Ground-state bootstrap of an anharmonic well in a magnetic field

A spinless particle of unit mass and charge moves in ℝ², with ħ = 1, in a uniform field B = 3 across the plane. H = ½(p − A)² + V, with A = ½B(−y, x) and
  V = 0.5(x² + y²) + 0.5(x² + y²)² + 3x²y² + (x + y) − x.
Bound the ground energy E₀ on both sides.

Bounds, including those on V and trial energies, are rounded outwards (lower ones down, upper ones up). Widths, growth factors and percentages come from the printed numbers.

Expanded,
  H = 0.5p_x² + 0.5p_y² − 1.5xp_y + 1.5yp_x + 0.5x⁴ + 4x²y² + 0.5y⁴ + 1.625x² + 1.625y² + y.
Means are averaged over the symmetry x → −x with complex conjugation. The equations of motion are
  i[H, x] = p_x + 1.5y
  i[H, y] = p_y − 1.5x
  i[H, p_x] = 1.5p_y − 2x³ − 8xy² − 3.25x
  i[H, p_y] = −1.5p_x − 8x²y − 2y³ − 3.25y − 1
and stationarity gives
  O = x: ⟨p_x⟩ + 1.5⟨y⟩ = 0
  O = p_y: −1.5⟨p_x⟩ − 8⟨x²y⟩ − 2⟨y³⟩ − 3.25⟨y⟩ − 1 = 0
  O = xy: ⟨xp_y⟩ + ⟨yp_x⟩ − 1.5⟨x²⟩ + 1.5⟨y²⟩ = 0
  O = xp_x: ⟨p_x²⟩ + 1.5⟨xp_y⟩ + 1.5⟨yp_x⟩ − 2⟨x⁴⟩ − 8⟨x²y²⟩ − 3.25⟨x²⟩ = 0
  O = yp_y: ⟨p_y²⟩ − 1.5⟨xp_y⟩ − 1.5⟨yp_x⟩ − 8⟨x²y²⟩ − 2⟨y⁴⟩ − 3.25⟨y²⟩ − ⟨y⟩ = 0
No operator lowers the ground energy, so ⟨O†[H, O]⟩ ≥ 0:
  O = x − iy: −⟨xp_y⟩ + ⟨yp_x⟩ + 1.5⟨x²⟩ + 1.5⟨y²⟩ + 1 ≥ 0
  O = p_x + ip_y: −1.5⟨p_x²⟩ − 1.5⟨p_y²⟩ + 2⟨x³p_y⟩ − 8⟨x²yp_x⟩ + 8⟨xy²p_y⟩ − 2⟨y³p_x⟩ + 3.25⟨xp_y⟩ − 3.25⟨yp_x⟩ − ⟨p_x⟩ + 7⟨x²⟩ + 7⟨y²⟩ + 3.25 ≥ 0
  O = p_x − ip_y: 1.5⟨p_x²⟩ + 1.5⟨p_y²⟩ − 2⟨x³p_y⟩ + 8⟨x²yp_x⟩ − 8⟨xy²p_y⟩ + 2⟨y³p_x⟩ − 3.25⟨xp_y⟩ + 3.25⟨yp_x⟩ + ⟨p_x⟩ + 7⟨x²⟩ + 7⟨y²⟩ + 3.25 ≥ 0
  O = p_x − ix: −⟨p_x²⟩ + 1.5⟨xp_y⟩ − 1.5⟨yp_x⟩ − 2⟨x⁴⟩ − 8⟨x²y²⟩ − 0.25⟨x²⟩ + 4⟨y²⟩ + 2.125 ≥ 0
  O = p_y − iy: −⟨p_y²⟩ + 1.5⟨xp_y⟩ − 1.5⟨yp_x⟩ − 8⟨x²y²⟩ − 2⟨y⁴⟩ + 4⟨x²⟩ − 0.25⟨y²⟩ − ⟨y⟩ + 2.125 ≥ 0
Products of x and p are Weyl-ordered.

The lowest Landau level and V ≥ −0.356, which a sum of squares proves, give E₀ ≥ 1.144. With mixed moments, H equals 1.8 + v†Gv, where the positive pivots of G's Gaussian elimination show that it is a sum of squares:
  v = (ip_y, p_x, y², ixy, x², y, ix, 1), G = [0.5, 0.352, −0.108, 0, −0.108, 1.01, −0.75, 0.166; 0.352, 0.5, 0, 0.317, 0, 0.75, −0.999, 0; −0.108, 0, 0.5, 0.095, 0.49, 0, 0.02, −0.259; 0, 0.317, 0.095, 3.02, 0.095, 0.05, 0.004, −0.147; −0.108, 0, 0.49, 0.095, 0.5, −0.004, 0.02, −0.259; 1.01, 0.75, 0, 0.05, −0.004, 2.143, −1.59, 0.2335; −0.75, −0.999, 0.02, 0.004, 0.02, −1.59, 2.143, −0.031; 0.166, 0, −0.259, −0.147, −0.259, 0.2335, −0.031, 0.209], pivots ≈ 0.50, 0.25, 0.45, 2.6, 0.020, 0.0029, 6.0×10⁻⁴, 0.016
So E₀ ≥ 1.8.

By themselves, squares O†O with O above weight 2 add nothing, since their leading terms can't cancel. They count in the rows that impose both ⟨O†O⟩ ≥ 0 and ⟨O†[H, O]⟩ ≥ 0. The weights are 1 for x and y and 2 for each momentum. The table has the least and greatest ⟨H⟩ that the constraints allow, for all O up to a weight, from exactly checked semidefinite duals. The width between them is relative to E₀ − min V ≈ 2.39.

constraints | free moments | lower | upper | width | seconds
squares only | 16 | 1.82 | none | — | 0.01
both, weight 2 | 13 | 1.82 | 2.56 | 0.31 | 0.03
both, weight 3 | 27 | 2.0291 | 2.052 | 0.0096 | 0.07
both, weight 4 | 43 | 2.031304 | 2.03156 | 1.1×10⁻⁴ | 0.4
both, weight 5 | 70 | 2.03131676 | 2.03131723 | 2.0×10⁻⁷ | 2

A trial state with 46 oscillator states a mode gives E₀ ≤ 2.03131679. With constraints left out at weight 3, each bound's distance from the opposite end of the best interval, [2.03131676, 2.03131679], grows by the factor in brackets:

restriction | lower | upper
momenta appear in no product | 2.013 (×8.3) | 2.55 (×25)
no O above weight 2 mixes variables | 1.92 (×50) | 2.20 (×8.2)
⟨O†[H, O]⟩ ≥ 0 only to weight 2, stationarity kept | 1.82 (×95) | 2.56 (×26)
⟨O†O⟩ only to weight 2 | 1.82 (×95) | 2.54 (×25)

With ⟨H⟩ at most the trial state's energy, the constraints bound other means, beside uncertified values.

mean of | certified at weight 3 | an optimum with squares only
L = xp_y − yp_x | [0.1118, 0.1214] | 0.078
x² + y² | [0.4744, 0.4804] | 0.52
y | [−0.2757, −0.2677] | −0.23
x² − y² | [−0.0776, −0.0728] | −0.057
(x² + y²)² | [0.4232, 0.4329] | 0.32

The trial states (x + iy)ᵐ exp(−(x² + y²)/4v) have energies
  m = 0: 0.25/v + 3.25v + 7v² ≤ 2.180 at v = 0.2
  m = 1: 0.5/v − 1.5 + 6.5v + 21v² ≤ 3.125 at v = 0.19
At B = 0, weight 3 and a trial state put the ground energy in [1.5357, 1.5403], so the diamagnetic shift is in [0.49101, 0.49562]. Keeping the zero-field state adds B²⟨x² + y²⟩/8 ≈ 0.610, which is 23% above the shift's upper bound. In other fields, at weight 3:

B | E₀ | ⟨xp_y − yp_x⟩
1.5 | [1.668, 1.700] | [0.045, 0.070]
4.5 | [2.544, 2.559] | [0.200, 0.229]
6 | [3.1502, 3.1585] | [0.319, 0.344]